Ground-state bootstrap of two coupled Kerr oscillators with one-photon driving

Bosonic modes a and b have, with no cut-off on the number of quanta,
  H = a†²a² − 4a†a − 0.25(a† + a) + b†²b² − 4b†b − 0.25(b† + b) − 0.5(a†b + b†a).
Bound its lowest eigenvalue E₀ on both sides.

Bounds, including derived ones, are rounded outwards (lower ones down, upper ones up). Widths and growth factors come from the printed numbers, and keep two significant digits.

Means are taken in a ground state, averaged over (a, b) → (b, a) and complex conjugation, so they are real. The equations of motion are
  [a, H] = 2a†a² − 4a − 0.5b − 0.25
  [b, H] = 2b†b² − 0.5a − 4b − 0.25
Stationarity, ⟨[O, H]⟩ = 0, gives
  O = a: 2⟨a†a²⟩ − 4⟨a⟩ − 0.5⟨b⟩ − 0.25 = 0
  O = a²: 4⟨a†a³⟩ − 6⟨a²⟩ − ⟨ab⟩ − 0.5⟨a⟩ = 0
  O = ab: 2⟨a†a²b⟩ + 2⟨b†ab²⟩ − 0.5⟨a²⟩ − 8⟨ab⟩ − 0.5⟨b²⟩ − 0.25⟨a⟩ − 0.25⟨b⟩ = 0
  O = b: 2⟨b†b²⟩ − 0.5⟨a⟩ − 4⟨b⟩ − 0.25 = 0
No operator lowers the ground energy, so ⟨O†[H, O]⟩ ≥ 0:
  O = a: −2⟨a†²a²⟩ + 4⟨a†a⟩ + 0.5⟨b†a⟩ + 0.25⟨a⟩ ≥ 0
  O = a†: 2⟨a†²a²⟩ − 0.5⟨b†a⟩ − 0.25⟨a⟩ − 4 ≥ 0
  O = a†a: 0.5⟨b†a⟩ + 0.25⟨a⟩ ≥ 0
  O = a†b: 2⟨a†²b†a²b⟩ − 2⟨a†b†²ab²⟩ + 0.5⟨a†b†a²⟩ + 4⟨a†b†ab⟩ − 0.5⟨b†²ab⟩ − 2⟨b†²b²⟩ + 0.25⟨a†ab⟩ − 0.25⟨b†ab⟩ + 0.5⟨b†a⟩ + 0.25⟨b⟩ ≥ 0

For a short certificate, H equals −15.6 + v†Gv, where the positive pivots of G's Gaussian elimination show that it is a sum of squares:
  v = (b†b, a†a, b, a, b†, a†, 1), G = [1, 0, 0.239, −0.188, −0.239, 0.188, −2.76; 0, 1, −0.188, 0.239, 0.188, −0.239, −2.76; 0.239, −0.188, 0.394, −0.38, 0, 0, −0.148; −0.188, 0.239, −0.38, 0.394, 0, 0, −0.148; −0.239, 0.188, 0, 0, 0.126, −0.12, 0.137; 0.188, −0.239, 0, 0, −0.12, 0.126, 0.137; −2.76, −2.76, −0.148, −0.148, 0.137, 0.137, 15.348], pivots ≈ 1.0, 1.0, 0.30, 0.022, 0.0051, 0.0041, 0.10
So E₀ ≥ −15.6.

By themselves, squares O†O with O above degree 2 add nothing, since their leading terms can't cancel. They count in the rows that impose both ⟨O†O⟩ ≥ 0 and ⟨O†[H, O]⟩ ≥ 0. The table has the least and greatest ⟨H⟩ that the constraints allow, for all O up to a degree, from exactly checked semidefinite duals. The width between them is relative to 3.32, the best upper bound's gain over the best coherent state, whose energy is about −11.639.

constraints | free moments | lower | upper | width | seconds
squares only | 21 | −15.018 | none | — | 0.02
both, degree 2 | 29 | −15.011 | −6.67 | 2.5 | 0.07
both, degree 3 | 66 | −14.9640 | −14.48 | 0.15 | 0.5
both, degree 4 | 123 | −14.95819 | −14.940 | 0.0055 | 4
both, degree 5 | 204 | −14.95798862 | −14.95798861 | 3.0×10⁻⁹ | 67

A trial state with 30 oscillator states a mode gives E₀ ≤ −14.95798861. With constraints left out at degree 4, each bound's distance from the opposite end of the best interval, [−14.95798862, −14.95798861], grows by the factor in brackets:

restriction | lower | upper
O above degree 2 only annihilates | −15.001 (×210) | −7.35 (×420)
O above degree 2 has at most one creation operator | −14.9638 (×29) | −12.28 (×150)
no O above degree 2 mixes modes | −14.9666 (×43) | −13.91 (×58)
⟨O†[H, O]⟩ ≥ 0 only to degree 3, stationarity kept | −14.95830 (×1.5) | −14.881 (×4.3)
⟨O†O⟩ only to degree 3 | −14.9596 (×8.0) | −14.881 (×4.3)

With ⟨H⟩ at most the trial state's energy, the constraints bound other means, beside uncertified values.

mean of | certified at degree 4 | an optimum with squares only
a†a | [2.7379, 2.7398] | 2.74
a†²a² | [5.2946, 5.3026] | 5.24
a† + a | [2.6608, 2.6653] | 2.57
a†² + a² | [2.0291, 2.0326] | 1.82
a†b + b†a | [4.6242, 4.6269] | 4.60
a†b† + ab | [2.7099, 2.7148] | 2.46
a†b†ab | [7.248, 7.259] | 7.28

The best coherent state, rounded to a = 1.5 and b = 1.5, gives E₀ ≤ −11.625. On the Fock states |2, 3⟩, |2, 4⟩, |3, 2⟩, |3, 3⟩, |4, 2⟩,
  H = [−12, −0.5, −1.5, −0.25√3, 0; −0.5, −10, 0, −√3, 0; −1.5, 0, −12, −0.25√3, −0.5; −0.25√3, −√3, −0.25√3, −12, −√3; 0, 0, −0.5, −√3, −10],
and the vector (0.78, 0.49, 0.78, 1, 0.49) gives E₀ ≤ −14.36. The ratio ⟨a†²a²⟩/⟨a†a⟩² is in [0.7053, 0.7074], so the number distribution is narrower than Poisson's. The covariance of a†a and b†b is negative, in [−0.259, −0.237].